⁹⁷Cd in the p3/2–f5/2–p1/2–g9/2 shell model with a surface delta force

⁹⁷Cd is modelled as 20 protons and 21 neutrons outside an inert ⁵⁶Ni core, in the finite basis of the orbits 1p3/2, 0f5/2, 1p1/2 and 0g9/2 at ε = 0, 0.8, 1.1 and 3.5 MeV. They interact only through the surface delta force −4πA δ(Ω₁₂), with all radial integrals set to 1 and A = 0.4 MeV for pairs of isospin 0 and 0.25 MeV for isospin 1. Bound the ground-state energy E, the lowest of 528 levels.

Bounds are rounded outwards (lower ones down, upper ones up). Gaps come from the printed numbers, and each set of other percentages is rounded to sum to 100%, counting any unlisted rest.

Some diagonal elements of the interaction V, in MeV:
p1/2–p1/2, J = 0, 1: −0.25, −0.40
p1/2–g9/2, J = 4, 5: −0.80, −0.44 (T = 0) and 0, −0.23 (T = 1)
g9/2–g9/2, J = 0…9: −1.25, −1.03, −0.30, −0.45, −0.16, −0.36, −0.09, −0.40, −0.05, −0.73
Between J = 0 pairs in p3/2, f5/2, p1/2, g9/2, V ≈ [−0.50, −0.61, −0.35, −0.79; −0.61, −0.75, −0.43, −0.97; −0.35, −0.43, −0.25, −0.56; −0.79, −0.97, −0.56, −1.25].

Average over all determinants of protons (p3/2)⁴ (f5/2)⁶ (p1/2)² (g9/2)⁸, neutrons (p3/2)⁴ (f5/2)⁶ (p1/2)² (g9/2)⁹. Pair counts times means of the unrounded V, isospin 0 then 1, are 10·(−0.480) + 18·(−0.167) for p3/2–p3/2, 24·(−0.600) + 72·(−0.125) for p3/2–f5/2, 8·(−0.600) + 24·(−0.125) for p3/2–p1/2, 34·(−0.600) + 102·(−0.125) for p3/2–g9/2, 21·(−0.514) + 45·(−0.150) for f5/2–f5/2, 12·(−0.600) + 36·(−0.125) for f5/2–p1/2, 51·(−0.600) + 153·(−0.125) for f5/2–g9/2, 3·(−0.400) + 3·(−0.250) for p1/2–p1/2, 17·(−0.600) + 51·(−0.125) for p1/2–g9/2 and 39.6·(−0.545) + 96.4·(−0.139) for g9/2–g9/2. With Σε = 73.5, this centroid gives E ≤ −131.13.

H is the sum over 820 pairs of V + (ε₁ + ε₂)/40, whose lowest eigenvalues, with their (J, T), are at least −3.082 (1⁺, 0), −2.657 (0⁺, 1), −1.798 (2⁻, 0), −1.665 (4⁻, 0), −1.617 (1⁺, 0), −1.484 (3⁺, 0), −1.343 (2⁺, 0) and −1.169 (6⁻, 0). So E ≥ 820·(−3.082) ≥ −2527.24. By Sasaki's bound one pair state holds at most (41 − 1)/2 = 20 pairs, so filling the multiplets gives E ≥ 60·(−3.082) + 60·(−2.657) + 100·(−1.798) + 180·(−1.665) + 60·(−1.617) + 140·(−1.484) + 100·(−1.343) + 120·(−1.169) ≥ −1403.20.

Minimizing ⟨H⟩ over two-body density matrices that obey necessary conditions gives a lower bound. Coupled to good angular momentum, the matrix has 133 entries, with ⟨T²⟩ ≥ 3/4. D, Q and G require ⟨O†O⟩ ≥ 0 for O = aa, a†a† and a†a, and T1 and T2 require ⟨O†O + OO†⟩ ≥ 0 for a†a†a† and a†a†a, in blocks labelled by the rank, parity and isospin of O. Where a row's optimum clearly violates a block not yet imposed, one is named.
conditions | blocks, largest size | E ≥ | gap | violated eigenvalue | time
D | 26, 6 | −2271.88 | 108568% | G(1⁺, 0): −41 | 50 ms
DQ | 52, 6 | −135.78 | 136% | G(1⁺, 0): −0.13 | 0.2 s
DG | 58, 9 | −138.96 | 297% | Q(3⁻, 0): −0.18 | 0.2 s
DQG | 84, 9 | −134.20 | 56% | T2(5/2⁺, 1/2): −0.026 | 0.2 s
+T1 | 130, 34 | −134.20 | 56% | T2(5/2⁺, 1/2): −0.026 | 1 s
+T2 | 181, 102 | −133.94 | 43% | – | 13 s
From above, Hartree–Fock (0.5 s) gives −132.04 and diagonalization in the better parity sector (244 states, 1 s) gives −133.10. So −133.94 ≤ E ≤ −133.10 MeV, with the lower bound from the +T2 row, whose own certificate isn't printed. Gaps to that upper bound are shares of 1.97 MeV, the trial state's gain below the centroid.

In the trial state, the DQG certificate's squares make up its gap of 1.10 MeV (G 74%, Q 26%). Of its 32 G blocks, these matter most. Listed, from unrounded values, are the lowest eigenvalue at the DQ optimum, the MeV lost if the block is dropped, its squares' value in the trial state, and the main transitions in its leading square.
block | eigenvalue | loss | value | transitions
(1⁺, 0) | −0.13 | 0.054 | 0.04 | 67% f5/2→f5/2, 26% p3/2→p3/2
(5⁺, 0) | −0.13 | 0.042 | 0.39 | 92% g9/2→g9/2, 8% f5/2→f5/2
(3⁺, 0) | −0.13 | 0.028 | 0.24 | 46% g9/2→g9/2, 26% f5/2→f5/2, 11% f5/2→p3/2
(3⁻, 0) | −0.04 | 0.026 | 0.04 | 88% g9/2→p3/2, 8% p3/2→g9/2
(7⁻, 0) | −0.04 | 0.0072 | 0.03 | 90% g9/2→f5/2, 10% f5/2→g9/2
(5⁻, 0) | −0.05 | 0.0060 | 0.04 | 54% g9/2→p1/2, 25% g9/2→p3/2, 10% p1/2→g9/2

The orbits' occupations (uncertified), and the number of pairs in the fullest J = 0 isotriplet, with I the total spin:
optimum | p3/2 | f5/2 | p1/2 | g9/2 | pairs | ⟨I²⟩
DQ | 7.88 | 11.75 | 3.90 | 17.46 | 5.36 | −65.5
DQG | 7.92 | 11.84 | 3.92 | 17.32 | 3.75 | 6.6
+T1 | 7.92 | 11.84 | 3.92 | 17.32 | 3.75 | 6.6
+T2 | 7.92 | 11.85 | 3.92 | 17.31 | 3.58 | 7.0
Hartree–Fock | 8.00 | 12.00 | 4.00 | 17.00 | 3.00 | 33.8
diagonalization | 7.96 | 11.92 | 3.96 | 17.17 | 3.24 | 24.8

The lowest level of each of these spins, with the same H, has these two lower bounds and upper bound:
I | DQG | +T2 | E ≤
1/2 | −134.18 | −133.89 | −131.29
3/2 | −134.19 | −133.94 | −131.17
5/2 | −134.20 | −133.94 | −131.35
7/2 | −134.18 | −133.93 | −132.10
9/2 | −134.13 | −133.89 | −133.10
11/2 | −134.06 | −133.75 | −132.11
13/2 | −133.91 | −133.59 | −131.59
These figures can't order I = 1/2, 3/2, 5/2, 7/2, 11/2 or 13/2 against I = 9/2.